One biased qubit and two modes with rotating-wave and transverse coupling

With Pauli matrices X, Y, Z and untruncated oscillators a and b, in units of a's quantum,
H = 0.5X + 0.25Z + a†a + 0.5b†b + [(0.5X − 0.5iY)a† + h.c.] + 0.6X(b + b†).
Bound the ground energy E from below, by sums of squares and by constraints on the ground state's moments.

Bounds are rounded outwards (lower ones down, upper ones up). Gaps and percentages come from the printed numbers, unless stated otherwise.

H is real. A Ritz state with up to 16 quanta gives E ≤ −1.52489086, which is S ≈ 0.966 below the uncoupled level at −0.559. Dropping the squares A†A with A = 0.5X − 0.5iY + a and 0.5A†A with A = 1.2X + b leaves −1.22 + 0.5X − 0.25Z, so E ≥ −1.7791, a gap of 0.26 S.

Any other squares A†A may be dropped too, if what remains acts on the qubit alone. Letting A combine a, a†, b, b† and qubit operators of the same symmetry gives −1.6126, closing 65% of that gap. Further terms in A, the best pair first, with the runners-up in brackets:
Za and Za†: −1.5372, 95% closed (in their place, the pair with Zb would reach about −1.5440 and that with iYa −1.5517).
Xb and Xb†: −1.5288, 98% closed (in their place, the pair with iYa would reach about −1.5351 and that with Xa −1.5351).
Xa and Xa†: −1.5265, 99% closed (in their place, the pair with Zb would reach about −1.5277 and that with iYb −1.5280).
Zb and Zb†: −1.52545, 99.8% closed (in their place, the pair with iYb would reach about −1.52550 and that with iYa −1.52635).

Pruned and rounded, such a certificate is H = R + Σ Qᵢⱼvᵢ†vⱼ, with Q positive semidefinite and given by its lower triangle:
v = (1, X, iY, b, b†, Za, Za†, Xb, Xb†),
Q = [0.173; 0.177, 0.93; −0.005, −0.125, 0.255; −0.073, 0.347, −0.02, 0.279; 0.073, 0.253, −0.02, 0.072, 0.075; −0.043, −0.32, 0.491, −0.052, −0.064, 0.959; 0.043, 0.18, 0.009, 0.064, 0.052, 0, 0.041; −0.071, −0.249, 0.014, −0.073, −0.073, 0.052, −0.052, 0.073; 0.071, 0.249, −0.014, 0.073, 0.073, −0.052, 0.052, −0.072, 0.073].
Expanding reproduces H's terms with oscillators, for example:
Xa: 0.491 + 0.009 = 0.5
iYa: 0.32 + 0.18 = 0.5
Xb: −0.071 + 0.071 + 0.347 + 0.253 = 0.6
a†a: 0.959 + 0.041 = 1
b†b: 0.279 + 0.075 + 0.073 + 0.073 = 0.5
b: −0.073 + 0.073 − 0.249 + 0.249 = 0
Za: −0.043 + 0.043 = 0
iYb: 0.02 − 0.02 = 0
Zb: −0.014 + 0.014 = 0
b²: 0.072 − 0.072 = 0
What remains is R = −1.547, so E ≥ −1.547. This short version closes 91% of the first gap.

Allowing every A that is linear in the oscillators is the same as minimizing ⟨H⟩ over moments of degree 2 with all ⟨A†A⟩ ≥ 0, and gives −1.52511. An eigenstate also has ⟨[H, O]⟩ = 0, which that optimum violates. Of the most violated cases, these four gain most, with shares from unrounded bounds:
[H, Zb] = −0.6iY − iYb − 0.5Zb − Xab + Xa†b − i(Yab + Ya†b) − 1.2i(Yb² + Yb†b) has the mean −0.015. Imposed alone, it closes 8.7% of what is left.
[H, iYb] = −0.6Z + 0.5Xb − 0.5iYb − Zb − Zab − Za†b − 1.2(Zb² + Zb†b) has the mean −0.016. Imposed alone, it closes 2.6% of what is left.
[H, Xb] = −0.6 − 0.5Xb + 0.5iYb + Zab − Za†b has the mean 5.8e-4. Imposed alone, it closes under 1% of what is left.
[H, Xa] = −0.5 − 0.5Z − Xa + 0.5iYa + Za² − Za†a has the mean 8.3e-4. Imposed alone, it closes under 1% of what is left.
A ground state has ⟨O†[H, O]⟩ ≥ 0 as well, since O cannot lower its energy. The cases that limit the fourth moments are
O = a²: ⟨Xa†²a − iYa†²a + 2a†²a²⟩ ≤ 0.
O = ab: ⟨0.6Xa†b†a + 0.5Xa†b†b − 0.5iYa†b†b + 1.5a†b†ab⟩ ≤ 0.
O = b²: ⟨1.2Xb†²b + b†²b²⟩ ≤ 0.

In the table O runs over the products whose commutator fits the degree, and ⟨Oᵢ†[H, Oⱼ]⟩ is a positive matrix.
constraints | moments | lower bound | gap/S | time
degree 2: squares | 32 | −1.52511 | 2.3e-4 | 8 ms
and [H, O] | 32 | −1.52505 | 1.6e-4 | 10 ms
and O†[H, O] | 32 | −1.52505 | 1.6e-4 | 10 ms
degree 4: squares alone | 145 | −1.52511 | 2.3e-4 | 50 ms
and O†[H, O] for O = a², ab, b² | 145 | −1.524918 | 2.8e-5 | 40 ms
and [H, O] | 145 | −1.524906 | 1.6e-5 | 50 ms
and O†[H, O] | 145 | −1.52489088 | 2.1e-8 | 0.1 s
Squares of degree 4 alone gain nothing, as their quartic terms cannot cancel. The solver's residuals are bounded with the ground state's ‖aᵏψ‖ ≤ 1 and ‖bᵏψ‖ ≤ 1.2ᵏ, which follow from taking those powers for O. Maximizing ⟨H⟩ under the last row's constraints gives E ≤ −1.524823 with no trial state.

With ⟨H⟩ held below the Ritz bound, the sixth row encloses these moments of the equal mixture of ground states:
moment | first row's optimum (uncertified) | proved
⟨X⟩ | −0.977 | [−0.9779, −0.9778]
⟨Z⟩ | −0.067 | [−0.0672, −0.0670]
⟨Xa⟩ | −0.479 | [−0.4791, −0.4789]
⟨iYa⟩ | −0.098 | [−0.0979, −0.0977]
⟨Xb⟩ | −1.153 | [−1.1531, −1.1529]
⟨a²⟩ | 0.190 | [0.1905, 0.1907]
⟨a†a⟩ | 0.252 | [0.2522, 0.2524]
⟨b†b⟩ | 1.377 | [1.3778, 1.3780]